Sharing the field among bonds: the XYZ model in a field on an infinite decorated chain of three sites per cell

Each site has a spin ½ with Pauli matrices X, Y, Z, and a string is a product of these. H is the sum of h over all shifts of the site numbers by multiples of 3. Enclose the ground-state energy per cell, e₀, for
  (a) h = −10X₁X₂ − 2Y₁Y₂ − Z₁Z₂ − 9X₂X₃ − Y₂Y₃ − 10X₃X₅ − 2Y₃Y₅ − Z₃Z₅ − 18X₃X₆ − 2Y₃Y₆ − 3Z₁ − 9Z₂ − 18Z₃
  (b) h = −5X₁X₂ − 2Y₁Y₂ − Z₁Z₂ − 3X₂X₃ − 4X₃X₅ − Y₃Y₅ + Z₃Z₅ − 5X₃X₆ − Z₃Z₆ − 8Z₁ − 8Z₂ − 6Z₃
  (c) h = −4X₁X₂ − 5X₂X₃ − Y₂Y₃ − 4X₃X₅ + Y₃Y₅ − Z₃Z₅ − 3X₃X₆ − Y₃Y₆ − Z₃Z₆ − 6Z₁ − 3Z₂ − 3Z₃
  (d) h = −5X₁X₂ + Y₁Y₂ − 4X₂X₃ − Y₂Y₃ + 2Z₂Z₃ − 4X₃X₅ − Y₃Y₅ − Z₃Z₅ − 2X₃X₆ + Y₃Y₆ − Z₃Z₆ − 8Z₁ − 2Z₂ − 8Z₃

Bounds are rounded outwards (lower ones down, upper ones up). Percentages come from the rounded numbers as printed.

(a) Giving each term its own lowest eigenvalue, e₀ ≥ −86. On one bond, ZZ = q = ±1 is conserved, so YY = −qXX and the second Z is q times the first. That leaves two anticommuting strings, so xXX + yYY + zZZ with fields −b and −b′ has the lowest level qz − √((x − qy)² + (b + qb′)²), listed below for q = 1 and then −1. Each site's field may be divided among its bonds so as to raise the total. Split h, up to shifts, into the left sides of
  −10X₁X₂ − 2Y₁Y₂ − Z₁Z₂ − 3Z₁ − 3Z₂ ≥ min(−1 − √(8² + 6²), 1 − √(12² + 0²)) = −11
  −9X₂X₃ − Y₂Y₃ − 3Z₂ − 3Z₃ ≥ min(−√(8² + 6²), −√(10² + 0²)) = −10
  −10X₃X₅ − 2Y₃Y₅ − Z₃Z₅ − 3Z₃ − 3Z₅ ≥ −11
  −18X₃X₆ − 2Y₃Y₆ − 6Z₃ − 6Z₆ ≥ min(−√(16² + 12²), −√(20² + 0²)) = −20
So e₀ ≥ −52.

Both values of q tie on every bond, as these fields are tuned to make a product state exact. With ⟨Z⟩ = 1/3 and ⟨X⟩ = 2√2/3 on every site, ⟨h⟩ = −47·(8/9) − 2·(1/9) − 30·(1/3) = −52. The bounds meet, so e₀ = −52.

(b) Term by term, e₀ ≥ −45. Split h, up to shifts, into the left sides of
  −5X₁X₂ − 2Y₁Y₂ − Z₁Z₂ − 8Z₁ ≥ min(−1 − √(3² + 8²), 1 − √(7² + 8²)) = 1 − √113
  −3X₂X₃ − (7/2)Z₂ ≥ min(−√(3² + (7/2)²), −√(3² + (7/2)²)) = −√85/2
  −4X₃X₅ − Y₃Y₅ + Z₃Z₅ − 2Z₃ − (9/2)Z₅ ≥ min(1 − √(3² + (13/2)²), −1 − √(5² + (5/2)²)) = −1 − 5√5/2
  −5X₃X₆ − Z₃Z₆ − (7/2)Z₃ − (1/2)Z₆ ≥ min(−1 − √(5² + 4²), 1 − √(5² + 3²)) = −1 − √41
So e₀ ≥ −1 − 5√5/2 − √41 − √85/2 − √113 ≥ −28.2333.

For an upper bound, take these blocks side by side (unnormalized, with Z = 1 on ↑), repeated every three sites:
  5|↑⟩ + |↓⟩ on site 1, with ⟨X₁⟩ = 5/13, ⟨Y₁⟩ = 0, ⟨Z₁⟩ = 12/13
  5|↑⟩ + 2|↓⟩ on site 2, with ⟨X₂⟩ = 20/29, ⟨Y₂⟩ = 0, ⟨Z₂⟩ = 21/29
  3|↑⟩ + 2|↓⟩ on site 3, with ⟨X₃⟩ = 12/13, ⟨Y₃⟩ = 0, ⟨Z₃⟩ = 5/13
A term's mean is the product of its parts' means in the blocks. This gives ⟨h⟩ = −5·(5/13)·(20/29) − (12/13)·(21/29) − 3·(20/29)·(12/13) − 4·(12/13)·(20/29) + (5/13)·(21/29) − 5·(12/13)·(12/13) − (5/13)·(5/13) − 8·(12/13) − 8·(21/29) − 6·(5/13) ≤ −26.0661.

Hence −28.2333 ≤ e₀ ≤ −26.0661, a gap of 8.3% of the trial energy's depth below the spectrum's mean (at 0). A ring of 12 sites gives −26.345 (uncertified).

(c) Term by term, e₀ ≥ −33. Split h, up to shifts, into the left sides of
  −4X₁X₂ − 6Z₁ ≥ min(−√(4² + 6²), −√(4² + 6²)) = −2√13
  −5X₂X₃ − Y₂Y₃ − 2Z₂ − (5/2)Z₃ ≥ min(−√(4² + (9/2)²), −√(6² + (1/2)²)) = −√145/2
  −4X₃X₅ + Y₃Y₅ − Z₃Z₅ − Z₅ ≥ min(−1 − √(5² + 1²), 1 − √(3² + 1²)) = −1 − √26
  −3X₃X₆ − Y₃Y₆ − Z₃Z₆ − (1/2)Z₆ ≥ min(−1 − √(2² + (1/2)²), 1 − √(4² + (1/2)²)) = −1 − √17/2
So e₀ ≥ −2 − 2√13 − √17/2 − √26 − √145/2 ≥ −22.3925.

For an upper bound, take these blocks side by side, repeated every three sites:
  3|↑⟩ + |↓⟩ on site 1, with ⟨X₁⟩ = 3/5, ⟨Z₁⟩ = 4/5
  3|↑↑⟩ + 2|↑↓⟩ + 2|↓↑⟩ + 2|↓↓⟩ on sites 3 and 5, with ⟨X₃⟩ = ⟨X₅⟩ = ⟨X₃X₅⟩ = 20/21, ⟨Y₃⟩ = ⟨Y₅⟩ = 0, ⟨Z₃⟩ = ⟨Z₅⟩ = ⟨Z₃Z₅⟩ = 5/21, ⟨Y₃Y₅⟩ = −4/21
This gives ⟨h⟩ = −4·(3/5)·(20/21) − 5·(20/21)·(20/21) − 4·(20/21) − 4/21 − 5/21 − 3·(20/21)·(20/21) − (5/21)·(5/21) − 6·(4/5) − 3·(5/21) − 3·(5/21) = −4916/245 ≤ −20.0653.

Hence −22.3925 ≤ e₀ ≤ −20.0653, a gap of 12% of the trial energy's depth below the spectrum's mean (at 0). A ring of 12 sites gives −20.220.

(d) Term by term, e₀ ≥ −41. Split h, up to shifts, into the left sides of
  −5X₁X₂ + Y₁Y₂ − 8Z₁ + (1/2)Z₂ ≥ min(−√(6² + (15/2)²), −√(4² + (17/2)²)) = −3√41/2
  −4X₂X₃ − Y₂Y₃ + 2Z₂Z₃ − 3Z₂ − 5Z₃ ≥ min(2 − √(3² + 8²), −2 − √(5² + 2²)) = −2 − √29
  −4X₃X₅ − Y₃Y₅ − Z₃Z₅ − (3/2)Z₃ + (1/2)Z₅ ≥ min(−1 − √(3² + 1²), 1 − √(5² + 2²)) = 1 − √29
  −2X₃X₆ + Y₃Y₆ − Z₃Z₆ − (3/2)Z₆ ≥ min(−1 − √(3² + (3/2)²), 1 − √(1² + (3/2)²)) = −1 − 3√5/2
So e₀ ≥ −2 − 3√5/2 − 2√29 − 3√41/2 ≥ −25.7292.

For an upper bound, take the state, repeated every three sites:
  7|↑↑↑⟩ + 4|↑↑↓⟩ + 6|↑↓↑⟩ + 2|↑↓↓⟩ + 2|↓↑↑⟩ + |↓↑↓⟩ + 2|↓↓↑⟩ + |↓↓↓⟩ on sites 1, 2 and 3, with ⟨Z₁⟩ = 19/23, ⟨X₂⟩ = 22/23, ⟨Y₂⟩ = ⟨Y₃⟩ = 0, ⟨Z₂⟩ = 5/23, ⟨X₃⟩ = 88/115, ⟨Z₃⟩ = 71/115, ⟨X₁X₂⟩ = 64/115, ⟨Y₁Y₂⟩ = −8/115, ⟨X₂X₃⟩ = 84/115, ⟨Y₂Y₃⟩ = 4/23, ⟨Z₂Z₃⟩ = 1/115
This gives ⟨h⟩ = −5·(64/115) − 8/115 − 4·(84/115) − 4/23 + 2·(1/115) − 4·(88/115)·(22/23) − (71/115)·(5/23) − 2·(88/115)·(88/115) − (71/115)·(71/115) − 8·(19/23) − 2·(5/23) − 8·(71/115) ≤ −22.5273.

Hence −25.7292 ≤ e₀ ≤ −22.5273, a gap of 14% of the trial energy's depth below the spectrum's mean (at 0). A ring of 12 sites gives −22.741.